Cutting a 14-site piece of the square lattice into fragments: lower bounds in the attractive Hubbard model

The sites, with one orbital each, lie on a square grid:

 1   2   3
 4       5   6   7   8
 9  10  11  12  13  14

The 17 nearest-neighbour bonds are 1–2–3, 5–6–7–8, 9–10–11–12–13–14, 1–4, 3–5, 4–9, 5–11, 6–12, 7–13 and 8–14. The Hamiltonian is H = −Σ tᵢⱼhᵢⱼ + U Σ nᵢ↑nᵢ↓, where hᵢⱼ = Σσ (c†ᵢσ cⱼσ + h.c.) hops along a bond. The hopping tᵢⱼ is 0.5 on 1–4, and 1 on the other bonds, with U = −2.

We bound E₀, the lowest energy of this finite lattice model with seven electrons, using interacting pieces of at most six sites.

Bounds are rounded outwards (lower ones down, upper ones up, after a tiny safety margin that can shift even round values). Gaps and percentages come from the printed numbers.

From above, the best determinant found gives −15.572 and a Lanczos vector of spin 1/2 over 364,364 determinants gives E₀ ≤ −16.097, with a hopping energy of −13.1. For a lower bound, put xᵢ = nᵢ − 1 and qᵢ = xᵢ²/2. Since Σxᵢ = −7, the on-site terms equal −2Σqᵢ + 7, and any multiple μ(Σxᵢ + 7) can be subtracted. If H is cut into pieces, E₀ is at least the sum of their lowest eigenvalues, each taken over all electron numbers N and spins S (Anderson's bound).

Start with the stars (a site and its neighbours). Each term is shared equally among those of the 14 pieces that contain it. Here μ = −1.2, which leaves a constant of 15.4. Like pieces share a row.

piece | how many | N, S | energy ≥
−0.5(h₁₂ + h₂₃) − (2/3)(q₁ + q₂ + q₃) + 0.4(x₁ + x₂ + x₃) | 2 | 2, 0 | −2.4513
−0.5h₁₂ − 0.25h₁₄ − (2/3)(q₁ + q₂ + q₄) + 0.4(x₁ + x₂ + x₄) | 2 | 0, 0 | −2.2001
−0.5(h₂₃ + h₃₅) − (2/3)(q₂ + q₃) − 0.5q₅ + 0.4(x₂ + x₃) + 0.3x₅ | 4 | 2, 0 | −2.3451
−0.5(h₃₅ + h₅₆ + h₅,₁₁) − (2/3)q₃ − 0.5(q₅ + q₆ + q₁₁) + 0.4x₃ + 0.3(x₅ + x₆ + x₁₁) | 4 | 2, 0 | −3.1645
−0.5(h₅₆ + h₆₇ + h₆,₁₂) − 0.5(q₅ + q₆ + q₇ + q₁₂) + 0.3(x₅ + x₆ + x₇ + x₁₂) | 2 | 2, 0 | −3.0242

So E₀ ≥ 15.4 − 2×2.4513 − 2×2.2001 − 4×2.3451 − 4×3.1645 − 2×3.0242 = −21.9896. The pieces' ground states disagree: ⟨h₁₂⟩ is 0.00 in {1, 2, 4} but 1.36 in {1, 2, 3} (the symmetry-averaged trial state has 0.77), and ⟨q₂⟩ is 0.302 in {1, 2, 3} but 0.500 in {1, 2, 4} (the trial state has 0.333). Moving a little of a term to the piece where it contributes the higher energy raises the sum.

The next table tunes the shares, then adds a free-electron piece that spans the whole graph (its minimum is −Σ|one-electron levels|), and then lets overlapping pieces trade terms Sᵢ·Sⱼ, xᵢxⱼ and longer hops that cancel in the sum. Each entry has its own tuned μ. A piece that lies inside a larger one is dropped. A linking piece is a bond that those rings miss, with its neighbours if that makes at most six.

pieces | how many | sites in each | equal | tuned | free piece | trades | gap/hopping energy | seconds
bonds | 17 | 2 | −23.53 | −22.31 | −18.92 | −18.92 | 22% | 1.3
stars | 14 | 3–4 | −21.99 | −19.08 | −18.00 | −17.21 | 8.5% | 1.9
connected triples | 26 | 3 | −22.48 | −20.39 | −18.22 | −17.58 | 11% | 3.1
squares with linking pieces | 10 | 4–5 | −19.97 | −18.49 | −17.67 | −17.26 | 8.9% | 3.3
connected sets of four | 39 | 4 | −21.13 | −18.83 | −17.82 | −17.06 | 7.4% | 17
fused squares (joined in pairs where they share a bond) with linking pieces | 9 | 4–6 | −18.78 | −17.27 | −17.19 | −16.83 | 5.6% | 9.8
bonds with all their neighbours | 14 | 4–6 | −19.11 | −17.18 | −17.13 | −16.80 | 5.4% | 41

For the bonds with all their neighbours, the three steps remove 64%, 2% and 11% of the equal shares' gap. The stars end above the squares with linking pieces, although the latter have up to five sites.

Here is a whole certificate on the bonds with all their neighbours, with the shares from the column “tuned” rounded. Here μ = −0.79, which leaves a constant of 12.53. Two pieces are left with no terms. Copies are images under the twofold symmetry of H. A piece's slack is its mean in the symmetry-averaged trial state less its bound.

piece | copies | N, S | energy ≥ | slack
−0.01q₁ | 2 | 0, 0 or 2, 0 | −0.006 | 0.002
−0.7h₁₂ − 0.96h₂₃ − 0.4h₃₅ − 0.73q₁ − 1.93(q₂ + q₃) + 0.09q₅ + 0.34x₁ + 0.7x₂ + 0.54x₃ + 0.02x₅ | 2 | 4, 0 | −4.421 | 0.145
−0.3(h₁₂ + h₄₉) − 0.5h₁₄ − 1.26(q₁ + q₄) − 0.06(q₂ + q₉) + 0.45(x₁ + x₄) + 0.07(x₂ + x₉) | 1 | 4, 0 | −2.541 | 0.192
−0.04(h₂₃ + h₃₅) − 0.02(h₅₆ + h₅,₁₁) − 0.01(q₂ + q₆) − 0.13q₃ − 0.09q₅ + 0.02x₂ + 0.04x₃ + 0.03x₅ + 0.01x₆ | 2 | 4, 0 | −0.247 | 0.015
−0.02h₃₅ − 0.03h₅₆ − 0.01(h₅,₁₁ + h₆₇ + h₆,₁₂ + h₁₁,₁₂) − 0.06(q₅ + q₆) − 0.01q₁₂ + 0.02(x₅ + x₆) | 2 | 6, 0 | −0.156 | 0.023
−0.54(h₃₅ + h₁₀,₁₁) − 0.45(h₅₆ + h₁₁,₁₂) − 0.82h₅,₁₁ − 0.36h₆,₁₂ + 0.06(q₃ + q₁₀) − 1.95(q₅ + q₁₁) − 0.48(q₆ + q₁₂) + 0.21(x₃ + x₁₀) + 0.57(x₅ + x₁₁) + 0.16(x₆ + x₁₂) | 1 | 2, 0 | −5.176 | 0.264
−0.49(h₅₆ + h₁₁,₁₂) − 0.12h₅,₁₁ − 0.41(h₆₇ + h₁₂,₁₃) − 0.45h₆,₁₂ − 0.25h₇,₁₃ + 0.01(q₅ + q₁₁) − 1.52(q₆ + q₁₂) − 0.12(q₇ + q₁₃) + 0.15(x₅ + x₁₁) + 0.48(x₆ + x₁₂) + 0.2(x₇ + x₁₃) | 1 | 4, 0 | −4.080 | 0.196
−0.58(h₆₇ + h₁₂,₁₃) − 0.17h₆,₁₂ − (h₇₈ + h₈,₁₄ + h₁₃,₁₄) − 0.75h₇,₁₃ + 0.08(q₆ + q₁₂) − 1.88(q₇ + q₁₃) − 2(q₈ + q₁₄) + 0.12(x₆ + x₁₂) + 0.59(x₇ + x₁₃) + 0.79(x₈ + x₁₄) | 1 | 4, 0 | −8.310 | 0.117

So E₀ ≥ 12.53 − 2×0.006 − 2×4.421 − 2.541 − 2×0.247 − 2×0.156 − 5.176 − 4.080 − 8.310 = −17.237. The slacks of all copies add up to 1.139, which is this certificate's gap up to rounding, and 25% of that lies in the piece on {1, 2, 3, 5} and its image. The best entry in the table of all the cuts gives −16.80 ≤ E₀ ≤ −16.097.